Second-order bounds on the dipole moment μ_z of triplet BeC

BeC has a bond of 1.67 Å, with z pointing from Be to C. Ĥ is the Coulomb Hamiltonian of 6 electrons (4 more are frozen) in 8 orbitals: 3σ² 4σ² 1π² of Hartree–Fock (ROHF) in cc-pVTZ, and the 4 virtual combinations closest to the ANO-RCC-MB space. Its rounded integrals define a finite-basis problem, not the continuum one. Energies are in Eh, with totals counted from E(ROHF) = −52.269 Eh. The spin-averaged Fock levels are 3σ −0.729 (72% on C), 4σ −0.317 (61% on C), 1π −0.117 (81% on C), 5σ −0.004 (71% on Be), 2π 0.174 (81% on Be) and 6σ 0.493 (62% on Be). Percentages are uncertified weights of orbitals on atoms and, below, of vectors in excitations i → a of the ROHF determinant (only the largest are listed).

ψ is the lowest of 384 ³A₂ states (in C₂v), and A is the dipole moment μ_z, Σqz over all charges q, about the centre of nuclear charge (in D). Operators are projected on these states. Enclose ⟨A⟩ in ψ with a width quadratic in the error of the trial states φ: Ritz vectors in the Hartree–Fock determinant's Krylov spaces. A sharp floor under the second level may be used. Bounds are rounded outwards. Widths are taken from the printed bounds; other table entries, intermediate steps and diagnostics use unrounded values.

As exceptions, shares of the width and ratios quoted in the text come from the printed numbers. The bound s on the sine of φ's angle to ψ is rounded up.

The one-electron matrix of A has the rounded eigenvalues −5.75, −3.08 (×2), −1.48, 2.5, 4.89 (×2), 8.84, and the frozen electrons add 3.22. Filling the unrounded ones from either end with 4 up spins and 2 down spins gives A₋ = −19.1 ≤ A ≤ A₊ = 38.1. The second ³A₂ level (73% 4σ → 5σ), rounded down, is β = −0.029. A verified Cholesky factorization of Ĥ − β plus a rank-one term proves that only ψ lies below it (this step needs the whole matrix, and is not timed below). Let E and a be the means in φ, r = (Ĥ − E)φ, σ = ‖r‖ and f = (A − a)φ. By Temple and Eckart, the sine of φ's angle to ψ is at most s = σ/√(σ² + (β − E)²).

For x ⊥ φ, subtracting [Ĥ, |x⟩⟨φ| − |φ⟩⟨x|] from A leaves ⟨A⟩ unchanged since ψ is an eigenstate (the hypervirial theorem). In φ, the mean becomes a′ = a − 2⟨r, x⟩ and the spread ρ = ‖f − Kx‖, where K is Ĥ − E projected off φ. Splitting ψ along and across φ then puts ⟨A⟩ between a′ ∓ 2sρ + s²(A∓ − a′ ∓ 2σ‖x‖), and solving Kx ≈ f removes the term linear in s.

Krylov 16 has E = −0.1035 and σ = 0.002608, so s = 0.002608/√(0.002608² + 0.0745²) ≈ 0.0350. It has a = −1.4461, ‖f‖ = 5.570 and ⟨r, f⟩ = 0.000636. On f, K has mean 0.33422 and root mean square 0.38311, so the best multiple is x = (0.33422/0.38311²) f = 2.28 f, with ρ = 5.570×√(1 − (0.33422/0.38311)²) ≈ 2.72. With x minimizing ρ among m vectors f, Kf, …:
m | ms | ρ | ‖x‖ | a′ | 2sρ | lower | upper
0 | – | 5.57 | 0 | −1.4461 | 0.390 | −1.86 | −1.00
1 | 0.5 | 2.72 | 12.7 | −1.4490 | 0.190 | −1.67 | −1.21
2 | 2 | 1.72 | 17.5 | −1.4516 | 0.120 | −1.60 | −1.28
4 | 4 | 1.15 | 20.6 | −1.4555 | 0.0806 | −1.56 | −1.32
8 | 7 | 0.413 | 26.2 | −1.4639 | 0.0289 | −1.52 | −1.38
16 | 9 | 0.0354 | 28.3 | −1.4618 | 0.00248 | −1.487 | −1.410
32 | 13 | 2.87×10⁻⁶ | 28.3 | −1.4618 | 2.01×10⁻⁷ | −1.484 | −1.413

At m = 16 the bounds are −1.4618 − 0.00248 − 0.00122×(17.64 + 0.15) and −1.4618 + 0.00248 + 0.00122×(39.56 + 0.15). The two terms in ρ are then 6.4% of the width, against 91% at m = 0. The last x is 67% 4σ → 5σ, 12% ROHF and 5.9% 4σ² → 5σ², and its largest contributions to a′ − a are −0.012 (4σ → 5σ), −0.0062 (4σ² → 5σ²) and −0.0043 (4σ 1π → 5σ 2π).

Diagonalization gives −1.46179, from which these errors are counted. Trial states that give no bound, or are all but exact, are left out. Each row uses the first m within 15% of its best width (before clipping to A's range), and the last column divides its width by 2.89, the distance from ROHF's −4.35 to the uncertified true −1.46 (A₋ or A₊ marks a bound no better than that):
φ | dimension | σ | s | error of a | of the last a′ | width at m = 0 | m used | lower | upper | relative width
Krylov 2 | 2 | 0.155 | 0.978 | −2.5 | 2.6 | 57 | 0 | A₋ | A₊ | 20
Krylov 4 | 4 | 0.0889 | 0.832 | −1.7 | 0.33 | 55 | 2 | A₋ | 33 | 18
Krylov 6 | 6 | 0.0483 | 0.584 | −1.0 | 0.080 | 34 | 4 | −11 | 15 | 9.0
Krylov 8 | 8 | 0.0319 | 0.410 | −0.40 | 0.00028 | 20 | 8 | −6 | 6 | 4.2
Krylov 12 | 12 | 0.0154 | 0.203 | 0.022 | −0.0041 | 7.0 | 16 | −2.3 | 0.3 | 0.90
Krylov 16 | 16 | 0.00261 | 0.0350 | 0.016 | −1.1×10⁻⁵ | 0.86 | 16 | −1.487 | −1.410 | 0.027
Krylov 24 | 24 | 0.000122 | 0.00164 | 0.00075 | −1.6×10⁻⁷ | 0.038 | 32 | −1.46184 | −1.46167 | 5.9×10⁻⁵

For Krylov 2 the commutator gains less than 15%. From Krylov 4 to Krylov 24, s falls 510-fold, the plain width 1400-fold and the corrected one 310000-fold. The ROHF value, −4.347671, is first excluded by Krylov 12, and Krylov 24 proves that correlation in this space raises ⟨A⟩ by 2.88583 to 2.88601 D. ⟨A⟩ is negative, as Krylov 16 is the first to prove, so that the C end is the negative one. Of the uncertified shift, 2.89, changes of occupation (chiefly 3σ −0.034, 4σ −0.411, 1π −0.035, 5σ +0.396 and 2π +0.062) supply 2.31. The other 0.58 is off-diagonal, A_pq times the density matrix, with its largest terms from 4σ–5σ (2×5.20×0.102 ≈ 1.1), 1π–2π (4×2.78×(−0.0411) ≈ −0.46) and 4σ–6σ (2×1.01×(−0.0908) ≈ −0.18).

Changing Be–C from 1.67 Å, with new orbitals, Krylov 24 gives:
Be–C | ROHF | range | s | m | ρ | a′ | lower | upper
1.50 Å | −5.23 | [−17.6, 35.2] | 0.0018 | 32 | 2.4×10⁻⁶ | −1.16885 | −1.16890 | −1.16873
2.00 Å | −2.71 | [−22.1, 44] | 0.0018 | 32 | 1.0×10⁻⁵ | −1.69350 | −1.69357 | −1.69335
2.30 Å | −1.77 | [−24.8, 49.4] | 0.0017 | 32 | 1.7×10⁻⁵ | −1.48298 | −1.48305 | −1.48284
2.70 Å | −0.99 | [−28.5, 56.6] | 0.00023 | 32 | 3.8×10⁻⁵ | −0.7385218 | −0.7385233 | −0.7385187

So ⟨A⟩ is lower at 2.00 Å than at any other value shown.